Quantum bond vibrations in a C₉H₇ skeleton with one four-membered ring and one seven-membered ring

In a Su–Schrieffer–Heeger model without Coulomb terms, 9 π electrons in all, each of spin ½, move on 9 carbon atoms, bonded along 1–2–3–4–1, 2–9–8–7–6–5–3. The one-electron matrix h has −t on each of the 10 bonds, and each t is the coordinate of its own untruncated oscillator, with the potential (t − 1)²/κ and the quantum ω. In units of an unstrained bond's hopping, κ = 0.4 and ω = 0.05. Enclose the ground energy E, counted from the free oscillators' zero-point energy.

Bounds are rounded outwards (lower ones down, upper ones up), and both terms of a bond's energy are rounded so as to lower it. The tables' gaps come from the printed numbers.

At t = 1, det(x + h) = x(x + 1)(x² − x − 1)(x² + x − 3)(x³ − x² − 4x + 2). The occupied Hückel levels are −2.343, −1.618, −1.303, −0.471, 0, the last singly, which before rounding give −11.469. A Lewis structure that doubles 2–9, 3–4, 5–6, 7–8, at t = 1.4, gives E ≤ −4·2.4 = −9.6.

At any geometry the electrons' energy is at least −tr|X|, with X = h − μ, and tr|X| ≤ tr(A + XA⁻¹X)/2 for every matrix A > 0. That is quadratic in the t's, so H lies above a set of softened harmonic oscillators. For μ = 0 and a diagonal A, each atom adds −A/2. A bond gains −ct², with c the mean of 1/A on its two atoms, and its ground energy is −c/(1 − κc) + (ω/2)(√(1 − κc) − 1).
A = 1.9, as in McClelland's bound, gives E ≥ −9·0.95 − 10(0.6667 + 0.0028) = −15.245. Better, take A = 1.8 on the seven atoms with two bonds and 2.2 on the two atoms with three bonds:
five bonds of type 2–2: c = 5/9, 1 − κc = 7/9, energy −0.7143 − 0.003
four bonds of type 2–3: c = 50/99, 1 − κc = 79/99, energy −0.633 − 0.0027
one bond of type 3–3: c = 5/11, 1 − κc = 9/11, energy −0.5556 − 0.0024
So E ≥ −(7·1.8 + 2·2.2)/2 − 5·0.7173 − 4·0.6357 − 1·0.558 = −15.1873.

From above, relaxing the bonds to t = 1 + κp, with p the bond order, moves the levels to −2.84, −2.00, −1.64, −0.65, 0.03, at an elastic cost of 1.389. From the unrounded levels, that determinant gives E ≤ −12.848, and mixing in states with one phonon and one electron–hole pair gives E ≤ −12.861 (20 ms). The tables give upper minus lower bound relative to the upper bound's gain over Hückel, here 1.392. The choice A = |X|, with μ at the Fermi level, makes the inequality exact at one geometry, but here μ lies on the half-filled level, so |X| is singular. The first two rows are worked above, and the last bound is a separate certificate with a full matrix A.
A | E ≥ | gap
a number | −15.245 | 171%
by number of bonds | −15.1873 | 167%
optimized (30 ms) | −13.025 | 12%

The optimized A leaves frequencies of 0.15, 0.56, 0.60, 0.63, 0.65, 0.66, 0.84, 0.87, 0.88, 0.91 times ω. Against the determinant it loses 0.177, 54% of that in the potential's minimum and 46% in zero-point energy, while the phonon admixture gains 0.013. Uncertified:
bonds | relaxed t | mean t in the lower bound
1–2, 3–4 | 1.16 | 1.17
1–4 | 1.29 | 1.29
2–3 | 1.13 | 1.13
2–9, 3–5 | 1.28 | 1.27
5–6, 8–9 | 1.23 | 1.24
6–7, 7–8 | 1.26 | 1.26

one change | range of relaxed t | E ≥, optimized A | E ≤ | gap
ω = 0.03 | as above | −12.992 | −12.856 | 9.8%
ω = 0.3 | as above | −13.354 | −12.918 | 30%
ω = 0.5 | as above | −13.567 | −12.954 | 41%
ω = 1 | as above | −14.031 | −13.022 | 65%
κ = 0.1 | 1.03 to 1.07 | −11.881 | −11.815 | 19%
κ = 0.2 | 1.07 to 1.14 | −12.263 | −12.163 | 14%
κ = 0.3 | 1.10 to 1.22 | −12.644 | −12.512 | 13%
κ = 1.2 | 1.32 to 1.98 | −16.170 | −15.694 | 11%
κ = 1.5 | 1.38 to 2.26 | −17.382 | −16.774 | 11%